62 particles with the Coulomb repulsion 1/r in a periodic 2D cell

62 identical classical particles lie in a periodic cell of area 62, which is a square. They and their images interact by v(r) = 1/r, in a uniform neutralizing background. Enclose e₀, the least value of the energy per particle e.

Bounds, including those on the frustration, are rounded outwards (lower ones down, upper ones up) after allowing for numerical error, which can move even a round value. Gaps come from the printed bounds.

The edges are 7.874, 7.874, and the wave exp(2πik·x) with indices (n₁ n₂) has k² = q/62, where q = n₁² + n₂². Take Ewald's split v = s + w with s = erfc(√π r)/r, and let a hat denote the Fourier transform. Then e = b + ½ Σ s(r) + ½ Σ m ŵ(k). The first sum is over a particle's partners and images, averaged over particles, and the second over k ≠ 0, with m = |Σ exp(2πik·x)|²/3844. The constant is b = [−ŝ(0) − w(0)]/2 = −2. Both sums are nonnegative, so e₀ ≥ −2.0001.

A Bravais lattice fits if its reciprocal basis has integer indices with determinant ±62. The best found are:
basis | q | first three r (partners) | ½ Σ s | ½ Σ m ŵ | e, at most
(1 8) (8 2) | 65, 68 | 1.024 (2), 1.047 (2), 1.171 (2) | 0.021164 | 0.021164 | −1.957672
(5 6) (7 −4) | 61, 65 | 0.992 (2), 1.024 (2), 1.295 (2) | 0.02402 | 0.02402 | −1.95196
(3 7) (8 −2) | 58, 68 | 0.967 (2), 1.047 (2), 1.308 (2) | 0.025004 | 0.025004 | −1.9499
(7 2) (3 −8) | 53, 73 | 0.925 (2), 1.085 (2), 1.368 (2) | 0.02875 | 0.02875 | −1.9425
The best of 304 numerical descents is lower by 7.6×10⁻⁵. A particle's nearest partners average 0.1 at 0.94, 0.065 at 0.96, 5.45 at 0.99–1.13, 0.065 at 1.15, 0.13 at 1.19–1.20 and 0.065 at 1.25, and its verified energy gives e₀ ≤ −1.957748.

Following Delsarte and Yudin, move a function g(x) = Σ g_k cos(2πk·x)/62 from the first sum to the second. Both stay nonnegative if g lies below s summed over images and g_k ≥ −ŵ(k), and the bound rises by [g₀ − g(0)]/2. Linear programs find g, and Taylor bounds on boxes prove the inequality. Gaps are relative to the 0.0423 between b and the upper bound. Unused waves have g_k = 0, so their ½ Σ m ŵ is dropped, which is listed for the best trial on the same scale. The relaxed (dual) optimum can give an unused wave an impossible m ≤ −0.002, and the first with k² < 5.5 is named.
q up to | waves | lower bound | gap | dropped | violated | seconds
20 | 68 | −1.9960 | 90% | 50% | m(4 3) = −0.36 | 0.2
41 | 136 | −1.9842 | 63% | 49% | m(6 3) = −0.38 | 0.2
68 | 220 | −1.9808 | 54% | 26% | m(7 6) = −0.023 | 0.3
137 | 436 | −1.96069 | 7.0% | under 0.1% | m(12 0) = −0.060 | 0.7
208 | 664 | −1.96022 | 5.8% | under 0.1% | m(13 7) = −0.075 | 0.9
306 | 972 | −1.960187 | 5.8% | under 0.1% | m(13 12) = −0.031 | 1.6
So −1.960187 ≤ e₀ ≤ −1.957748.

Some waves of the best certificate, with m averaged over those related by symmetry (uncertified; 0 means zero within the solvers' tolerance):
indices | number | q | k | ŵ | ŵ + g_k | m, relaxed | m, trial
(1 0) | 4 | 1 | 0.127 | 5.91 | 5.96 | 0 | 1×10⁻⁶
(1 1) | 4 | 2 | 0.180 | 3.63 | 3.68 | 0 | 2×10⁻⁷
(2 0) | 4 | 4 | 0.254 | 2.06 | 2.10 | 0 | 4×10⁻⁶
(5 2) | 8 | 29 | 0.684 | 0.126 | 0.107 | 0 | 0.00028
(5 5) | 4 | 50 | 0.898 | 0.0272 | 0.0102 | 0 | 0.0001
(6 4) | 8 | 52 | 0.916 | 0.0237 | 0.00781 | 0 | 0.0026
(7 2) | 8 | 53 | 0.925 | 0.0221 | 0.00677 | 0 | 0.0013
(7 3) | 8 | 58 | 0.967 | 0.0159 | 0.0030 | 0 | 0.0094
(6 5) | 8 | 61 | 0.992 | 0.0130 | 0.0016 | 0 | 0.011
(8 0) | 4 | 64 | 1.016 | 0.0107 | 0.00019 | 0 | 0.0001
(7 4) | 8 | 65 | 1.024 | 0.0100 | 0.00037 | 0 | 0.0099
(8 1) | 8 | 65 | 1.024 | 0.0100 | 0 | 0.028 | 0.17
(8 2) | 8 | 68 | 1.047 | 0.00827 | 0 | 0.21 | 0.031
(6 6) | 4 | 72 | 1.078 | 0.00641 | 0 | 0.31 | 0.030
(8 3) | 8 | 73 | 1.085 | 0.00602 | 0 | 0.19 | 0.22
(7 5) | 8 | 74 | 1.092 | 0.00565 | 0 | 0.10 | 0.19
(8 4) | 8 | 80 | 1.136 | 0.00388 | 1.8×10⁻⁵ | 0 | 0.0076
(9 0) | 4 | 81 | 1.143 | 0.00365 | 0 | 0.12 | 0.011
(9 1) | 8 | 82 | 1.150 | 0.00343 | 0 | 0.011 | 0.010
(7 6) | 8 | 85 | 1.171 | 0.00285 | 0.00053 | 0 | 0.0018
(9 2) | 8 | 85 | 1.171 | 0.00285 | 8.7×10⁻⁵ | 0 | 0.017
Over all waves, and from unrounded values, the trial's ½ Σ (ŵ + g_k) m is 48% of the gap, with 5% from (5 2), and its pairs' s − g is the rest.

The infinite triangular crystal has e = −1.960516. This cell provably frustrates it, by between 0.00032 and 0.0028 per particle.